Free fermions in disguise: an open chain of nine spins with multi-spin terms

Each site has a spin ½ with Pauli matrices X, Y, Z, and a string is a product of these. Enclose the lowest eigenvalue E₀ of
  (a) H = −X₁ − Z₁X₂ − Z₁Z₂X₃ − Z₂Z₃X₄ − Z₃Z₄X₅ − Z₃Z₄Z₅X₆ − Z₅Z₆X₇ − Z₆Z₇X₈ − Z₇Z₈X₉
  (b) H = −X₁ − 3Z₁X₂ − 3Z₁Z₂X₃ − 3Z₂Z₃X₄ − Z₃Z₄X₅ − 2Z₃Z₄Z₅X₆ − 2Z₅Z₆X₇ − 3Z₆Z₇X₈ − 3Z₇Z₈X₉
  (c) H = −X₁ − 3Z₁X₂ − 3Z₁Z₂X₃ − 2Z₂Z₃X₄ − 3Z₃Z₄X₅ − 2Z₃Z₄Z₅X₆ − 3Z₅Z₆X₇ − 2Z₆Z₇X₈ − 3Z₇Z₈X₉

Bounds, including intermediate ones, are rounded outwards (lower ones down, upper ones up). Percentages come from the rounded numbers as printed.

(a) A sum Σ aP of mutually anticommuting strings squares to Σ a², so it is at least −√(Σ a²). Splitting the terms into such groups,
  −X₁ − Z₁X₂ ≥ −√(1 + 1) = −√2
  −Z₁Z₂X₃ − Z₂Z₃X₄ − Z₃Z₄X₅ − Z₃Z₄Z₅X₆ ≥ −√(1 + 1 + 1 + 1) = −2
  −Z₅Z₆X₇ − Z₆Z₇X₈ − Z₇Z₈X₉ ≥ −√(1 + 1 + 1) = −√3
and E₀ ≥ −2 − √2 − √3 ≥ −5.1463.

Among earlier terms, the j-th anticommutes with just those from number k on, where k = 1, 1, 2, 3, 3, 5, 6, 7 for j = 2 to 9. As k never falls, the anticommutation graph is a unit interval graph, with no claw and no chordless cycle beyond triangles. By the theorem of Fendley and of Elman, Chapman and Flammia, the levels are then all the sums Σ ±ε, where the 1/ε² are the roots of Q(u), the sum over commuting subsets of terms of Π(−u·coefficient²). Let Qⱼ be Q for the first j terms. A subset either omits the j-th term or omits its neighbours. From Q₀ = 1,
  Q₁ = Q₀ − uQ₀ = 1 − u
  Q₂ = Q₁ − uQ₀ = 1 − 2u
  Q₃ = Q₂ − uQ₀ = 1 − 3u
  Q₄ = Q₃ − uQ₁ = 1 − 4u + u²
  Q₅ = Q₄ − uQ₂ = 1 − 5u + 3u²
  Q₆ = Q₅ − uQ₂ = 1 − 6u + 5u²
  Q₇ = Q₆ − uQ₄ = 1 − 7u + 9u² − u³
  Q₈ = Q₇ − uQ₅ = 1 − 8u + 14u² − 4u³
  Q₉ = Q₈ − uQ₆ = 1 − 9u + 20u² − 9u³
So x = ε² is a root of x³ − 9x² + 20x − 9:
  0.77 < ε < 0.78, where it goes from about −0.097 to 0.062
  1.59 < ε < 1.6, where it goes from about 0.20 to −0.0052
  2.41 < ε < 2.42, where it goes from about −0.51 to 0.31

Hence E₀ ≥ −0.78 − 1.6 − 2.42 = −4.8 and E₀ ≤ −4.770, with a gap of at least 1.54 to the next distinct level. Numerically (uncertified) E₀ ≈ −4.7921, so the first bound was 7.4% too low.

(b) Grouping the terms,
  −X₁ − 3Z₁X₂ ≥ −√(1 + 9) = −√10
  −3Z₁Z₂X₃ − 3Z₂Z₃X₄ − Z₃Z₄X₅ − 2Z₃Z₄Z₅X₆ ≥ −√(9 + 9 + 1 + 4) = −√23
  −2Z₅Z₆X₇ − 3Z₆Z₇X₈ − 3Z₇Z₈X₉ ≥ −√(4 + 9 + 9) = −√22
and E₀ ≥ −√10 − √22 − √23 ≥ −12.6486.

From Q₀ = 1,
  Q₁ = Q₀ − uQ₀ = 1 − u
  Q₂ = Q₁ − 9uQ₀ = 1 − 10u
  Q₃ = Q₂ − 9uQ₀ = 1 − 19u
  Q₄ = Q₃ − 9uQ₁ = 1 − 28u + 9u²
  Q₅ = Q₄ − uQ₂ = 1 − 29u + 19u²
  Q₆ = Q₅ − 4uQ₂ = 1 − 33u + 59u²
  Q₇ = Q₆ − 4uQ₄ = 1 − 37u + 171u² − 36u³
  Q₈ = Q₇ − 9uQ₅ = 1 − 46u + 432u² − 207u³
  Q₉ = Q₈ − 9uQ₆ = 1 − 55u + 729u² − 738u³
So x = ε² is a root of x³ − 55x² + 729x − 738:
  1.04 < ε < 1.05, where it goes from about −13 to 0.21
  4.4 < ε < 4.41, where it goes from about 17 to −7.1
  5.87 < ε < 5.88, where it goes from about −9.3 to 50

Hence E₀ ≥ −1.05 − 4.41 − 5.88 = −11.34 and E₀ ≤ −11.310, with a gap of at least 2.08 to the next distinct level. Numerically E₀ ≈ −11.3285, so the first bound was 12% too low.

(c) Grouping the terms,
  −X₁ − 3Z₁X₂ ≥ −√(1 + 9) = −√10
  −3Z₁Z₂X₃ − 2Z₂Z₃X₄ − 3Z₃Z₄X₅ − 2Z₃Z₄Z₅X₆ ≥ −√(9 + 4 + 9 + 4) = −√26
  −3Z₅Z₆X₇ − 2Z₆Z₇X₈ − 3Z₇Z₈X₉ ≥ −√(9 + 4 + 9) = −√22
and E₀ ≥ −√10 − √22 − √26 ≥ −12.9518.

From Q₀ = 1,
  Q₁ = Q₀ − uQ₀ = 1 − u
  Q₂ = Q₁ − 9uQ₀ = 1 − 10u
  Q₃ = Q₂ − 9uQ₀ = 1 − 19u
  Q₄ = Q₃ − 4uQ₁ = 1 − 23u + 4u²
  Q₅ = Q₄ − 9uQ₂ = 1 − 32u + 94u²
  Q₆ = Q₅ − 4uQ₂ = 1 − 36u + 134u²
  Q₇ = Q₆ − 9uQ₄ = 1 − 45u + 341u² − 36u³
  Q₈ = Q₇ − 4uQ₅ = 1 − 49u + 469u² − 412u³
  Q₉ = Q₈ − 9uQ₆ = 1 − 58u + 793u² − 1618u³
So x = ε² is a root of x³ − 58x² + 793x − 1618:
  1.57 < ε < 1.58, where it goes from about −0.75 to 16
  4.12 < ε < 4.13, where it goes from about 22 to −3.8
  6.2 < ε < 6.21, where it goes from about −38 to 58

Hence E₀ ≥ −1.58 − 4.13 − 6.21 = −11.92 and E₀ ≤ −11.890, with a gap of at least 3.14 to the next distinct level. Numerically E₀ ≈ −11.9029, so the first bound was 8.8% too low.